Is there a bond in the 4fσ state of NeH¹⁰⁺?

An electron in ℝ³ has H = −½Δ − 10/r_A − 1/r_B in atomic units, with A and B fixed R apart. In ξ = (r_A+r_B)/R and η = (r_B−r_A)/R, the level that becomes 4f in the united atom, 4fσ, has axial angular momentum m = 0, no node in ξ and 3 nodes in η. With its energy E(R), does W = E + 10/R have a well, or dip under its limit at infinite R?

Bounds are rounded outwards (lower ones down, upper ones up), with distances after "good to" rounded up. The percentage and the limit on t come from the printed numbers, and are rounded down.

1sσ, 2pσ, 3dσ and 4fσ never cross, so at large R they end at −50 (n = 1 on A), −25/2 (n = 2 on A), −50/9 (n = 3 on A) and −25/8 (n = 4 on A), 4fσ with parabolic numbers n₁ = 0, n₂ = 3. There W ≈ −25/8 + 9/R − 9/(5R²) − 78/(25R³) (uncertified), which repels at long range through the charges 1 and 9 of the fragments.

With E = −2p²/R², 2r_Ar_B(H−E) is the sum of X = −∂(ξ²−1)∂ + p²(ξ²−1) − 11Rξ on ξ > 1 and Y = −∂(1−η²)∂ + p²(1−η²) − 9Rη on |η| < 1. X's lowest eigenvalue α and Y's fourth β grow with p and cancel at the level, so 4fσ lies above a trial energy exactly when α + β > 0 there. On Laguerre and Legendre series, X and Y are diagonal plus a sum of squares. Dropping the squares beyond a cut gives exact floors under α and β, and zeroing the coefficients beyond it gives ceilings. At R = 2.4, cuts at N Laguerre and L Legendre terms give:
N | L | W ≥ | W ≤ | above −25/8?
2 | 5 | −2.55 | 0.63 | yes
2 | 7 | −0.38 | 0.03 | yes
3 | 9 | −0.07 | −0.05 | yes

By the virial theorem the product RE falls as R grows, with slope −⟨−½Δ⟩. So a floor under E at R keeps W ≥ −25/8 inwards as far as (RE + 10)/(−25/8). From R = 30:
E(30) ≥ −3.17, so RW ≥ 30×(−3.17) + 10 = −85.1, good to 27.3.
E(27.3) ≥ −3.17, so RW ≥ 27.3×(−3.17) + 10 = −76.541, good to 24.5.
E(24.5) ≥ −3.17, so RW ≥ 24.5×(−3.17) + 10 = −67.665, good to 21.7.
E(21.7) ≥ −3.18, so RW ≥ 21.7×(−3.18) + 10 = −59.006, good to 18.9.
E(18.9) ≥ −3.19, so RW ≥ 18.9×(−3.19) + 10 = −50.291, good to 16.1.
E(16.1) ≥ −3.2, so RW ≥ 16.1×(−3.2) + 10 = −41.52, good to 13.3.
E(13.3) ≥ −3.22, so RW ≥ 13.3×(−3.22) + 10 = −32.826, good to 10.6.
E(10.6) ≥ −3.24, so RW ≥ 10.6×(−3.24) + 10 = −24.344, good to 7.8.
E(7.8) ≥ −3.3, so RW ≥ 7.8×(−3.3) + 10 = −15.74, good to 5.1.
E(5.1) ≥ −3.43, so RW ≥ 5.1×(−3.43) + 10 = −7.493, good to 2.4.
E(2.4) ≥ −4.23, so RW ≥ 2.4×(−4.23) + 10 = −0.152, good to 0.1.
E(0.1) ≥ −3.79, so RW ≥ 0.1×(−3.79) + 10 = 9.621, which isn't negative.
These 12 steps (0.1 s) prove W ≥ −25/8 for all R ≤ 30. They exclude neither a well above −25/8 nor one beyond 30. The 9/R alone would allow steps of 9/(25/8) ≈ 2.88; the first is 2.7, and the shortest but the last 2.3.

At R = 2.4, E ≤ −4.222 lies at least 1.09 under −25/8, which is at least 26.1% of the repulsion 10/2.4. Multiplying both charges by t and dividing R by t multiplies E by t² and the repulsion by t³, so 4fσ would dip under its limit for t < 0.261.